CH₃⁸⁺ as a triangle with a tail: a two-sided bound from Temple's inequality, with the next level bounded by Sturmians

An electron moves around these fixed nuclei, with positions (x, y, z) in bohr:
  1: charge 6 at (0.002, 0, 0)
  2: charge 1 at (−0.431, 0.25, 0)
  3: charge 1 at (−0.431, −0.25, 0)
  4: charge 1 at (0.513, 0, 0)
E is the ground-state energy. In atomic units, without the constant repulsion between the nuclei, H = −∇²/2 + V, where V is the sum over the nuclei of −(charge)/(distance from the nucleus). Write Δ for ∇².
A variational calculation with many Gaussians gives E ≈ −23.939 (computed). It guides the search, but the proof does not rely on it. The task is to bound E from both sides, without a basis set. Proved bounds are rounded outwards at each step, and the window comes from the printed bounds.

Let E₁ be the next level among states that are even in y and z, as the lowest one is. On these states (H − E)(H − E₁) ≥ 0, as no level lies between. For a trial state with mean ⟨H⟩ < E₁ and variance σ² = ⟨H²⟩ − ⟨H⟩², that gives
  ⟨H⟩ − σ²/(E₁ − ⟨H⟩) ≤ E ≤ ⟨H⟩ (Temple's inequality).
E₁ may be replaced by a proved lower bound that is still above ⟨H⟩, but not by a variational estimate, which is too high. So first bound E₁ from below.

Let T = (k² − ∇²)/2. By the Birman–Schwinger principle, H has as many levels below −k²/2 as −kT⁻¹V has eigenvalues above k. For one nucleus of charge Z, that operator's eigenvalues are Z/n, and its eigenfunctions are the Sturmians of shell n, which are hydrogen-like orbitals that all have the exponent k. Keep the shells n ≤ N on each nucleus, and raise its other eigenvalues to Z/(N + 1). In the inner product ⟨f|T|g⟩, that gives
  −kT⁻¹V ≤ C + F,
where the number C is the sum of Z/(N + 1) over the nuclei, and F is the sum of Z(1/n − 1/(N + 1)) times the projection on each shell that is kept. F has finite rank, so its eigenvalues are those of a small matrix of the Sturmians' overlaps. These are polynomials times exponentials, such as (1 + kR) exp(−kR) for two 1s Sturmians a distance R apart. If C plus F's second largest eigenvalue on these states is at most k, then E₁ ≥ −k²/2. Each step tries one more shell on each group of nuclei, up to N = 3, and keeps the best if it gains enough. Here are the smallest such k, rounded up, as shells are added, where N is listed for the groups of nuclei {1}, {2, 3} and {4}:
  N | size of the matrix | C | k | F's two largest eigenvalues | −k²/2, rounded down
  1, 1, 1 | 3 | 4.500 | 5.06 | 3.138, 0.556 | −12.9
  2, 1, 1 | 5 | 3.500 | 4.89 | 4.151, 1.383 | −12.0 (kept)
  1, 2, 1 | 6 | 4.167 | 4.93 | 3.319, 0.760 | −12.2
  1, 1, 2 | 5 | 4.333 | 4.97 | 3.221, 0.632 | −12.4
  3, 1, 1 | 9 | 3.000 | 4.88 | 4.652, 1.870 | −12.0
  2, 2, 1 | 8 | 3.167 | 4.73 | 4.348, 1.560 | −11.2 (kept)
  2, 1, 2 | 7 | 3.333 | 4.77 | 4.244, 1.427 | −11.4
  3, 2, 1 | 12 | 2.667 | 4.72 | 4.850, 2.047 | −11.2
  2, 3, 1 | 14 | 3.000 | 4.69 | 4.484, 1.683 | −11.0
  2, 2, 2 | 10 | 3.000 | 4.59 | 4.459, 1.589 | −10.6 (kept)
One more step, not shown, raises the bound by less than 5% of its distance from the computed E, so it is not kept. At k = 4.59, the condition was verified in interval arithmetic, which proves E₁ ≥ −10.6.

Terms that are alike share a coefficient, and are written as sums:
  Σ is over all the nuclei
  Σ_A is over nucleus 1
  Σ_K is over the pairs (1, 2) and (1, 3), 0.50 apart
  Σ_L is over the pair (1, 4), 0.51 apart
  Σ_M is over the pair (2, 3), 0.50 apart
  Σ_T is over the triple (1, 2, 3)
Inside a sum, a, b and d are the electron's distances from the first, second and third nucleus. So |∇a| = 1 and Δa = 2/a, and c = ∇a·∇b is the cosine of the angle between the directions to the two nuclei. Also r² = x² + y² + z².

Now take ψ = P, with P a combination of Slater-like functions, so that Hψ = VP − ΔP/2. The variance is the mean square of Hψ/ψ − ⟨H⟩, the deviation of the local energy. The tables of regions show where that is large, but do not steer the search. Each round scans a fixed list of functions, with exponents and constants sized from the variational calculation, skipping any that are nearly combinations of those in use. Of the candidates that do not raise ⟨H⟩ too far, it keeps the one that gives the least σ². The others shown are sampled afterwards, favouring a low σ² or ⟨H⟩ but leaving out near-ties with the one kept. These rounds are only computed, and the last state is then treated rigorously.

Using the computed E, draw an exponent at random near 0.9√(−2E), and round it. Start with equal orbitals on all the nuclei, P = Σ(exp(−6.6a)).
Then ⟨H⟩ ≈ −12.92 and σ² ≈ 770. Temple's correction is about 770/2.3 ≈ 330.

Round 1. The variance comes from these regions:
  region | probability | share of σ² | mean deviation there
  within 0.1 of nucleus 1 | 3% | 1% | −18
  within 0.1 of nucleus 2 or 3 | 6% | 54% | 60
  within 0.1 of nucleus 4 | 3% | 28% | 70
  in between | 85% | 17% | −5
  over 0.5 from every nucleus | 3% | under 0.5% | −10
Some of the candidates have these Laplacians:
  f = Σ_M((a + b)² exp(−3.3a − 3.3b)), Δf = Σ_M((4(a + b)/a − 6.6(a + b)²/a + 4(a + b)/b − 6.6(a + b)²/b + 4(1 + c) − 26.4(1 + c)(a + b) + 21.78(1 + c)(a + b)²) exp(−3.3a − 3.3b)).
  f = exp(−6.6√(0.05 + r²)), Δf = (43.56r²/(0.05 + r²) + 6.6r²/((0.05 + r²)√(0.05 + r²)) − 19.8/√(0.05 + r²)) exp(−6.6√(0.05 + r²)).
  f = Σ_K(exp(−5.28a − 1.32b)), Δf = Σ_K((−10.56/a − 2.64/b + 1.7424(17 + 8c)) exp(−5.28a − 1.32b)).
  f = Σ_A(exp(−6.6a)), Δf = Σ_A((43.56 − 13.2/a) exp(−6.6a)).
  f = Σ_M((a² − b²) exp(−10a) + (b² − a²) exp(−10b)), Δf = Σ_M((−60a + 20b²/a + 100a² − 100b² + 40bc) exp(−10a) + (20a²/b − 60b − 100a² + 40ac + 100b²) exp(−10b)).
With the coefficients that minimize σ² for each of the 90 candidates, the results include:
  function | its coefficient | ⟨H⟩ | σ²
  Σ_M((a + b)² exp(−3.3a − 3.3b)) | 85 | −13.61 | 73.0
  exp(−6.6√(0.05 + r²)) | 16 | −22.34 | 214
  Σ_K(exp(−5.28a − 1.32b)) | 81 | −23.44 | 21.8
  Σ_A(exp(−6.6a)) | 60 | −23.80 | 14.9
  Σ_M((a² − b²) exp(−10a) + (b² − a²) exp(−10b)) | 2.5 | −15.62 | 436
Keep Σ_A(exp(−6.6a)). Rounded, P = Σ(exp(−6.6a)) + 60 Σ_A(exp(−6.6a)).
Then ⟨H⟩ ≈ −23.8 and σ² ≈ 15. Temple's correction is about 15/13 ≈ 1.2.

Round 2. The variance comes from these regions:
  region | probability | share of σ² | mean deviation there
  within 0.1 of nucleus 1 | 15% | 83% | 6
  within 0.1 of nucleus 2 or 3 | under 0.5% | 1% | 3
  within 0.1 of nucleus 4 | under 0.5% | 1% | 6
  in between | 83% | 15% | −1.0
  over 0.5 from every nucleus | 2% | under 0.5% | −0.9
Some of the candidates have these Laplacians:
  f = Σ_K(a exp(−6.6b)), Δf = Σ_K((2/a − 13.2a/b + 43.56a − 13.2c) exp(−6.6b)).
  f = Σ_A(a exp(−6.6a)), Δf = Σ_A((2/a − 26.4 + 43.56a) exp(−6.6a)).
  f = Σ_L(exp(−6.6b)/(0.2 + a)), Δf = Σ_L((−13.2/(b(0.2 + a)) + 43.56/(0.2 + a) − 2/(a(0.2 + a)²) + 13.2c/(0.2 + a)² + 2/(0.2 + a)³) exp(−6.6b)).
With the coefficients that minimize σ² for each of the 89 candidates, the results include:
  function | its coefficient | ⟨H⟩ | σ²
  Σ_T(abd exp(−2.2a − 2.2b − 2.2d)) | 110 | −23.771 | 11.4
  Σ_K(a exp(−6.6b)) | −0.88 | −23.799 | 14.7
  Σ_K(exp(−5.28a − 1.32b)) | 44 | −23.881 | 1.91
  Σ_A(a exp(−6.6a)) | 51 | −23.918 | 0.603
  Σ_L(exp(−6.6b)/(0.2 + a)) | no gain (meaning under about 1%)
Keep Σ_A(a exp(−6.6a)). Rounded, P = Σ(exp(−6.6a)) + 84 Σ_A(exp(−6.6a)) + 50 Σ_A(a exp(−6.6a)).
Then ⟨H⟩ ≈ −23.919 and σ² ≈ 0.61. Temple's correction is about 0.61/13 ≈ 0.047.

Round 3. The variance comes from these regions:
  region | probability | share of σ² | mean deviation there
  within 0.1 of nucleus 1 | 12% | 2% | 0.27
  within 0.1 of nucleus 2 or 3 | under 0.5% | 4% | −1.7
  within 0.1 of nucleus 4 | under 0.5% | 2% | 0.1
  in between | 85% | 84% | −0.1
  over 0.5 from every nucleus | 3% | 8% | 1.3
Some of the candidates have these Laplacians:
  f = Σ_A(a² exp(−10a)), Δf = Σ_A((6 − 60a + 100a²) exp(−10a)).
  f = Σ_K(exp(−3.3a − 3.3b)), Δf = Σ_K((−6.6/a − 6.6/b + 21.78(1 + c)) exp(−3.3a − 3.3b)).
  f = Σ_L(b² exp(−6.6a)), Δf = Σ_L((6 − 13.2b²/a + 43.56b² − 26.4bc) exp(−6.6a)).
  f = Σ_K(exp(−3.3a − 3.3b)/(a + b)), Δf = Σ_K((−6.6/(a(a + b)) − 6.6/(b(a + b)) + 21.78(1 + c)/(a + b) − 2/(a(a + b)²) − 2/(b(a + b)²) + 13.2(1 + c)/(a + b)² + 4(1 + c)/(a + b)³) exp(−3.3a − 3.3b)).
With the coefficients that minimize σ² for each of the 88 candidates, the results include:
  function | its coefficient | ⟨H⟩ | σ²
  Σ_A(a² exp(−10a)) | 35 | −23.9189 | 0.587
  Σ_K(exp(−3.3a − 3.3b)) | 14 | −23.9319 | 0.235
  Σ_L(b² exp(−6.6a)) | 7.7 | −23.9236 | 0.509
  Σ_M((a² − b²) exp(−10a) + (b² − a²) exp(−10b)) | 0.86 | −23.9193 | 0.583
  Σ_K(exp(−5.28a − 1.32b)) | 12 | −23.9325 | 0.270
  Σ_K(exp(−3.3a − 3.3b)/(a + b)) | 4.3 | −23.9310 | 0.295
Keep Σ_K(exp(−3.3a − 3.3b)). Rounded, P = Σ(exp(−6.6a)) + 170 Σ_A(exp(−6.6a)) + 89 Σ_A(a exp(−6.6a)) + 13.8 Σ_K(exp(−3.3a − 3.3b)).
Then ⟨H⟩ ≈ −23.931 and σ² ≈ 0.24. Temple's correction is about 0.24/13 ≈ 0.018.
In one more round, the best candidate needs very large coefficients, so stop here.

For the last state kept, integration with interval arithmetic on boxes, with separate bounds at the nuclei and far away, gives −23.9330 ≤ ⟨H⟩ ≤ −23.9299 and σ² ≤ 0.243. Temple's correction is at most 0.243/13.3 ≤ 0.0183, which proves −23.9513 ≤ E ≤ −23.9299, a window of 0.021.